Spectral gap of a quantum graph with 14 vertices and 15 wires

The wires are AB, AI, AJ, BC, BK, CD, CE, DG, DL, EF, EH, FI, FM, IJ, JN of length 1. The Hamiltonian is −d²/dx², with ψ continuous and outgoing slopes that add up to zero at each vertex, so λ₁ = 0. Bound the gap λ₂. Does deleting a wire raise it or lower it?

Bounds are rounded outwards (lower ones down, upper ones up). Percentages and ratios come from the printed bounds.

Cutting BK, CD, DG, DL, EH, FM or JN disconnects the graph, so rearrangement compares it only with an interval of the same length 15 (Nicaise): λ₂ ≥ π²/225 ≥ 0.0438.

From above, take ψ linear on each wire, with A = −4, B = 0, C = 4, D = 10, E = 1, F = −3, G = 11, H = 1, I = −5, J = −6, K = 0, L = 11, M = −3, N = −7.

wire | ℓ | ∫ψ′² | ∫ψ | ∫ψ²
AB | 1 | 16 | −2 | 16/3
AI | 1 | 1 | −9/2 | 61/3
AJ | 1 | 4 | −5 | 76/3
BC | 1 | 16 | 2 | 16/3
BK | 1 | 0 | 0 | 0
CD | 1 | 36 | 7 | 52
CE | 1 | 9 | 5/2 | 7
DG | 1 | 1 | 21/2 | 331/3
DL | 1 | 1 | 21/2 | 331/3
EF | 1 | 16 | −1 | 7/3
EH | 1 | 0 | 1 | 1
FI | 1 | 4 | −4 | 49/3
FM | 1 | 0 | −3 | 9
IJ | 1 | 1 | −11/2 | 91/3
JN | 1 | 1 | −13/2 | 127/3
all | 15 | 106 | 2 | 1312/3

With its mean removed, λ₂ ≤ 106/(1312/3 − 2²/15) = 795/3278 ≤ 0.2426.

On all such functions, ∫ψ′² − 0.24∫ψ² has the diagonal (2.76, 2.76, 2.76, 2.76, 2.76, 2.76, 0.92, 0.92, 2.76, 2.76, 0.92, 0.92, 0.92, 0.92) and the off-diagonals −1.04 for ℓ = 1. Of its pivots 2.76, 2.37, 2.30, 2.29, 2.19, 2.27, 0.423, 0.284, 1.41, 0.402, −1.83, 0.648, 0.362, 0.0075, one is negative, so these functions' gap exceeds 0.24. The rest of a general ψ vanishes at the vertices, adds its energy without a cross term, and costs at least π². By Cauchy–Schwarz, 1/λ₂ ≤ 1/0.24 + 1/π², so λ₂ ≥ 0.2343. Dividing the wires into equal elements, the same two arguments give:

length | nodes | lower | upper | width/upper | time
1 | 14 | 0.2350 | 0.2409 | 2.4% | 1 ms
1/2 | 29 | 0.2358 | 0.2374 | 0.67% | 2 ms
1/4 | 59 | 0.23607 | 0.23643 | 0.15% | 3 ms
1/8 | 119 | 0.236122 | 0.236212 | 0.038% | 8 ms

On a wire of length ℓ, a solution of energy k² is fixed by its end values, which allows an exact count. The number of levels below k² is Σ⌊kℓ/π⌋ plus the number of negative Gaussian pivots of the vertex matrix with diagonal Σ cot kℓ and off-diagonals −1/sin kℓ.

Here every kℓ is below π, so only the pivots count.

k | pivots, A to N | count
0.48594 | 5.68, 4.87, 4.74, 4.71, 4.51, 4.66, 0.868, 0.582, 2.90, 0.805, −3.95, 1.32, 0.739, 1.9×10⁻⁵ | 1
0.48595 | 5.68, 4.87, 4.74, 4.71, 4.51, 4.66, 0.868, 0.582, 2.90, 0.805, −3.95, 1.32, 0.739, −0.00017 | 2

The count alone gives 0.2361376 ≤ λ₂ ≤ 0.2361475, and its lower bound is 5.4 times the first one.

Deleting a wire removes both a connection and some length. The same count is repeated for each wire that lies on a loop.

deleted | trial ψ at its vertices | new λ₂ ≥ | new λ₂ ≤ | change of midpoint
AB | −4, 0 | 0.10911 | 0.10912 | −54%
BC | 0, 4 | 0.10477 | 0.10478 | −56%
EF | 1, −3 | 0.12291 | 0.12292 | −48%
CE | 4, 1 | 0.11501 | 0.11502 | −51%
AJ | −4, −6 | 0.22871 | 0.22872 | −3.1%
FI | −3, −5 | 0.12985 | 0.12986 | −45%
AI | −4, −5 | 0.24429 | 0.24430 | +3.5%
IJ | −5, −6 | 0.24524 | 0.24525 | +3.9%

Among these, the largest rise is 3.9%, for IJ, and the largest fall is 56%, for BC.